A lower bound from overlapping impurity models for a benzenoid C₂₈H₁₆ hydrocarbon of seven rings in the Hubbard model

The molecule is C₂₈H₁₆, with the SMILES c1cc2cccc3c2c(c1)cc1ccc2cc4cccc5cccc(c54)c2c13. Its 28 carbons, numbered in that order, have one π orbital each, and the 34 bonds are 1–2–…–10, 11–12–…–26, 27–28, 1–10, 3–8, 7–28, 9–11, 12–28, 15–27, 17–26, 21–26 and 25–27. The Hamiltonian is H = −t Σ hᵢⱼ + U Σ nᵢ↑nᵢ↓, where hᵢⱼ = Σσ (c†ᵢσ cⱼσ + h.c.) hops along a bond. Here t = 1 and U = 2, so energies are in units of t.

We bound E₀, the lowest energy of this finite lattice model with 28 π electrons, by writing H as small impurity models plus free electrons.

Bounds are rounded outwards (lower ones down, upper ones up, after a tiny safety margin that can shift even round values). Gaps and their percentages come from the printed numbers.

The Hückel levels are ±2.610, ±2.425, ±2.100, ±1.780, ±1.761, ±1.661, ±1.419, ±1.170, ±1.121, ±1 (twice), ±0.886, ±0.656 and ±0.120, so 28 free electrons close a shell below a gap of 0.240. The best determinant found, which breaks spin symmetry with |n↑ − n↓| up to 0.39, gives −25.547 and a matrix-product state of bond dimension 320 gives E₀ ≤ −27.187. The difference, 1.640, serves as the correlation energy.

Let P be the spin-summed density matrix of free electrons at a temperature τ. For τ = 0.5, the best of seven tried for single atoms, the chemical potential is 0.00 and the occupations, each rounded from its full value, are 1.99, 1.98, 1.97, 1.94 (×2), 1.93, 1.89, 1.82, 1.81, 1.76 (×2), 1.71, 1.58, 1.12, 0.88, 0.42, 0.29, 0.24 (×2), 0.19, 0.18, 0.11, 0.07, 0.06 (×2), 0.03, 0.02 and 0.01. In P, atom i is tied to just one other orbital, its bath fᵢ ∝ Σ Pᵢⱼcⱼ over j ≠ i. Since 2n↑n↓ = (n − 1)² + (n − 1), we take from H, for each atom, the two-orbital piece (nᵢ − 1)² − vΣσ(c†ᵢσfᵢσ + h.c.), with fᵢ normalized. What remains has no interaction, and the lowest energies of all the parts add up to a lower bound, although the fᵢ overlap. A piece's lowest energy is 0.5 − √(0.25 + 4v²). Below, fᵢ is row i of 100P, rounded and without its smallest entries, for the first of the equivalent atoms; v is tuned; and the slack is the piece's mean in the symmetry-averaged trial state less its bound.

atoms | fᵢ ∝ | v | energy ≥ | slack
1, 19 | 58c₂ + 58c₁₀ − 14c₈ − 7c₄ − 7c₁₁ + 4c₆ + 3c₂₈ | 0.57 | −0.7449 | 0.042
2, 20 | 58c₁ + 51c₃ − 14c₉ − 7c₅ − 3c₇ + 3c₁₂ | 0.45 | −0.5296 | 0.093
3, 21 | 51c₂ + 51c₄ + 47c₈ − 14c₆ − 14c₁₀ − 4c₁₁ − 3c₂₈ | 0.69 | −0.9678 | 0.051
4, 22 | 58c₅ + 51c₃ − 15c₇ − 7c₁ − 3c₉ + 3c₁₂ | 0.42 | −0.4776 | 0.089
5, 23 | 58c₄ + 58c₆ − 14c₈ − 7c₂ − 6c₂₈ + 4c₁₀ + 3c₁₁ | 0.6 | −0.8001 | 0.042
6, 24 | 58c₅ + 52c₇ − 14c₃ − 7c₂₇ − 5c₁₂ + 4c₁ − 4c₉ | 0.45 | −0.5296 | 0.088
7, 25 | 52c₆ + 48c₈ + 46c₂₈ − 15c₄ − 13c₁₁ − 6c₂₅ − 4c₁₀ − 4c₁₅ − 3c₂ − 3c₁₃ | 0.62 | −0.8371 | 0.062
8, 26 | 48c₇ + 47c₃ + 47c₉ − 14c₁ − 14c₅ − 12c₁₂ − 5c₂₇ + 3c₁₄ | 0.51 | −0.6360 | 0.063
9, 17 | 52c₁₁ + 51c₁₀ + 47c₈ − 14c₂ − 12c₂₈ − 6c₁₃ − 4c₆ − 3c₄ + 3c₁₅ | 0.64 | −0.8742 | 0.060
10, 18 | 58c₁ + 51c₉ − 14c₃ − 6c₁₂ + 4c₅ − 4c₇ | 0.43 | −0.4948 | 0.101
11, 16 | 52c₉ + 52c₁₂ − 13c₇ − 8c₁₄ − 7c₁ − 4c₃ − 4c₂₇ + 3c₅ + 3c₁₆ | 0.39 | −0.4265 | 0.117
12, 15 | 52c₁₁ + 50c₁₃ + 47c₂₈ − 12c₈ − 12c₁₅ − 6c₁₀ − 5c₆ − 4c₂₅ + 3c₂ + 3c₄ + 3c₁₇ | 0.59 | −0.7816 | 0.064
13, 14 | 60c₁₄ + 50c₁₂ − 14c₂₇ − 8c₁₆ − 6c₉ − 3c₇ + 3c₂₆ | 0.43 | −0.4948 | 0.066
27, 28 | 48c₂₈ + 47c₁₅ + 46c₂₅ − 14c₁₃ − 12c₁₇ − 7c₆ − 6c₂₃ − 5c₈ − 4c₁₁ + 3c₁₉ − 3c₂₁ | 0.51 | −0.6360 | 0.095

The 28 pieces add up to at least −18.4612. H's one-body matrix less theirs has eigenvalues e = ±1.375, ±1.131, ±0.854, ±0.590, ±0.583, ±0.471, ±0.328, ±0.139, ±0.106, ±0.024, ±0.022, ±0.007 and ±0.001 (twice), and the remainder is Σ e(n − 1) over those orbitals. With 28 electrons Σ e(n − 1) is at least −11.264, so E₀ ≥ −11.264 − 18.4612 = −29.7252. The 28 pieces' slacks add up to 2.066, which is 81% of the 2.5382 between this and the upper bound. The pieces take so much hopping that the gap at the Fermi level shrinks from 0.240 to almost nothing in the remainder.

With P unrounded, τ sets how far the baths reach. A piece can also be a bond with its baths (orthogonalized to it and each other), any one-body terms and tuned shares of U. Each bound is found and verified in about 0.5 s for atoms and 3.2 s for bonds, and gaps are shares of the correlation energy.

τ | neighbours' share of Σ Pᵢⱼ², i ≠ j | E₀ ≥ from 28 atoms | gap | E₀ ≥ from 34 bonds | gap
0.1 | 87% | −30.632 | 210% | −29.047 | 113%
0.2 | 89% | −30.166 | 182% | −28.805 | 99%
0.3 | 91% | −29.888 | 165% | −28.625 | 88%
0.5 | 95% | −29.699 | 153% | −28.407 | 74%
0.7 | 97% | −29.839 | 162% | −28.352 | 71%
1 | 99% | −30.213 | 185% | −28.440 | 76%
2 | 99.9% | −30.898 | 226% | −28.763 | 96%

Without baths, the bounds and gaps are −39.419 (746%) for atoms, −36.307 (556%) for bonds and −32.531 (326%) for triples. At best, −28.352 ≤ E₀ ≤ −27.187. At other U, the best of those temperatures give:

U | best determinant | E₀ ≤ | τ | E₀ ≥ from atoms | gap | τ | E₀ ≥ from bonds | gap
1 | −32.418 | −32.842 | 0.3 | −33.987 | 270% | 0.3 | −33.431 | 139%
4 | −15.604 | −18.705 | 1 | −23.267 | 147% | 1 | −20.581 | 60%
8 | −8.305 | −10.536 | 2 | −15.231 | 210% | 2 | −12.200 | 75%